Inner projections for two particles on a sphere, with inverse-quartic repulsion

Two spin-½ fermions on the surface of a sphere in ℝ³ have H = −½(∇₁² + ∇₂²) + V, with V = 10/r⁴ along the chord r, for unit radius. E is the second level of symmetry ³Dᵉ, whose states are functions of r times x₁y₁ − x₂y₂.

Bounds are rounded outwards (lower ones down, upper ones up). Gaps come from the printed numbers.

Write the state as f(r) times the free state with orbital momenta 0 and 2. On f, H = 3 + K + V, and means ⟨…⟩ have the weight r³(4 − r²) on [0, 2]. Here Krᵏ = ¼k(k + 6) rᵏ − k(k + 2) rᵏ⁻², so Kr = −3/r + (7/4)r, Kr² = −8 + 4r² and Kr³ = −15r + (27/4)r³. Its levels are 0, 4, 10, 18, … ⟨Krᵏ⟩ = 0 and ⟨r⟩ = 48/35 give ⟨r⁻¹⟩ = 4/5, ⟨r²⟩ = 2, ⟨r³⟩ = 64/21, ⟨r⁴⟩ = 24/5, ⟨r⁵⟩ = 256/33, ⟨r⁶⟩ = 64/5, ⟨r⁷⟩ = 3072/143, ⟨r⁸⟩ = 256/7, ⟨r⁹⟩ = 4096/65 and ⟨r¹⁰⟩ = 768/7.

Schwarz's inequality gives V ≥ |g⟩⟨g|/⟨g²/V⟩ for any g. Choosing g = (K − ε)f makes this weaker repulsion solvable: it lifts as many of K's levels above ε as the quadratic form G = ⟨fg⟩ + ⟨g²/V⟩ has negative directions. Try f = 1 − (1/2)r², with Kf = 4 − 2r² and 1/V = r⁴/10:
⟨f²⟩ = ⟨1 − r² + (1/4)r⁴⟩ = 1 − 2 + 6/5 = 1/5
⟨r⁴f²⟩ = ⟨r⁴ − r⁶ + (1/4)r⁸⟩ = 24/5 − 64/5 + 64/7 = 8/7.
So G = (4/35)(ε − 4)² − (1/5)(ε − 4), negative from 4.000 to 5.750. Hence E − 3 ≥ 5.750.

At ε = 9.396, one of two levels must be lifted:
f = 1 − 4.2188r + 5.8412r² − 2.2075r³
g = 12.6564/r − 56.1256 + 65.3694448r − 31.5191152r² + 5.841045r³
⟨fg⟩ ≈ −0.721085
⟨g²/V⟩ ≈ 0.720916.
G ≈ −0.000169 < 0, so E − 3 ≥ 9.396. Bazley's projection on 2, 3, 4, 8 and 16 of K's eigenfunctions gives 8.565, 9.365, 9.393, 9.46010 and 9.4605542.

Building f from the first n of 1, r, r², …, with Rayleigh–Ritz in r, r², r³, …, encloses E − 3. Gaps are relative to V's shift of this level, about 5.46.
n | lower | upper | gap | time
3 | 8.62 | 10.21 | 29% | 20 ms
4 | 9.396 | 9.481 | 1.6% | 20 ms
6 | 9.4584 | 9.4637 | 0.097% | 30 ms
8 | 9.46041 | 9.46064 | 0.0042% | 40 ms
12 | 9.4605546 | 9.4605594 | 8.8×10⁻⁵% | 70 ms
16 | 9.46055736 | 9.46055748 | 2.2×10⁻⁶% | 0.12 s
24 | 9.46055743094 | 9.46055743102 | 1.5×10⁻⁹% | 0.26 s
So 12.46055743094 ≤ E ≤ 12.46055743102.